A one-dimensional complex ABC with contact forces

The real line holds one particle A of mass 4 and charge −1, one particle B of mass 9 and charge −1 and one particle C of mass 4 and charge 3. H = Σpᵢ²/2mᵢ + Σgᵢⱼδ(xᵢ − xⱼ) over three pairs (ħ = 1), with the charges' products g(AB) = 1, g(AC) = −3 and g(BC) = −3. Is ABC stable, and where is the bottom E of its spectrum?

Decimal bounds, including those on the margin of stability, are rounded outwards (lower ones down, upper ones up). Percentages come from the printed bounds.

A pair of reduced mass μ has the cusp exp(−κ|x|), with κ = −μg: κ(AB) = −1 × 36/13 = −36/13, κ(AC) = 3 × 2 = 6 and κ(BC) = 3 × 36/13 = 108/13. So AC is bound at −½ × 6 × 3 = −9 and BC is bound at −½ × 108/13 × 3 = −162/13.

Hall–Post: the internal kinetic energy is the sum of the pairs' relative ones with weights (mᵢ + mⱼ)/17, and each weight divides that pair's energy. Dropping the AB repulsion leaves E ≥ −9/(8/17) − (162/13)/(13/17) = −47889/1352 ≥ −35.4209.

Barta: E is at least the least Hψ/ψ of any positive ψ. The product ψ of the three cusps cancels every δ, and decays in each gap at the rate a = Σκ of the pairs spanning it. With vᵢ = −∂ᵢ ln ψ/mᵢ, the three orderings up to reflection have
ordering | a | v | Hψ/ψ = −Σ½mv² | probability
ABC | 42/13, 186/13 | −21/26, −16/13, 93/26 | −441/338 − 1152/169 − 8649/338 = −5697/169 | 6/25
ACB | 42/13, 72/13 | −21/26, −15/26, 8/13 | −441/338 − 225/338 − 288/169 = −621/169 | 31/50
BAC | 72/13, 186/13 | −8/13, −57/26, 93/26 | −288/169 − 3249/338 − 8649/338 = −6237/169 | 7/50
The least value, in BAC, proves E ≥ −6237/169 ≥ −36.9054. The probabilities go as 1/Πa, and averaging gives E ≤ −5049/325 ≤ −15.5353.

The v need not be a gradient. Squaring ∂ᵢ + mᵢvᵢ proves E ≥ −max Σ½mv² whenever the separation speeds of two neighbours, before and after their exchange, add up to at least −2g: −2 for AB, 6 for AC and 6 for BC. The optimum rounds to this, with v reversed and negated in mirror images.
ordering | v | Σ½mv²
ABC | −0.57, −1, 2.81 | 20.942
ACB | −2.33, −0.8, 1.39 | 20.83225
BAC | −0.31, −1.88, 2.59 | 20.91745
In ABC, for instance, AB has −0.43 − 1.57 = −2 with BAC and BC has 3.81 + 2.19 = 6 with ACB. Hence E ≥ −20.942.

For an upper bound, let the rate in a gap depend freely on the two groups that it separates: a = 5.7 for A–BC, 8.4 for B–AC and 12.7 for C–AB.
ordering | probability | v | Σ½mv² | contacts Σga
ABC | 0.3134 | −1.425, −7/9, 3.175 | 26.94 | 5.7 − 38.1 = −32.4
ACB | 0.4739 | −1.425, −0.675, 14/15 | 8.893 | −17.1 − 25.2 = −42.3
BAC | 0.2127 | −14/15, −1.075, 3.175 | 26.39 | 8.4 − 38.1 = −29.7
The unrounded entries give E ≤ −18.2444, and sums of 3, 8 and 24 such functions give −18.6322, −18.9154 and −18.9702 (0.61 s).

Against E ≤ −18.9702, relative gaps are 87% for Hall–Post, 95% for Barta and 10% for the unrounded v, whose bound is −20.8983 (5 ms). Dropping the AB repulsion lowers that to −23.683. Uncertified, the optimum's multipliers (and the trial state) give probability 0.331 (0.432) to ACB, 0.370 (0.340) to ABC and 0.299 (0.228) to BAC, while ⟨δ⟩ is 1.68 (3.15) for AB, 6.18 (5.60) for AC and 8.31 (8.08) for BC.

Thresholds are −162/13 for A + BC, −9 for B + AC and 0 for C + AB. So ABC is stable, by at least 6.5086 and at most 8.4368, against A + BC.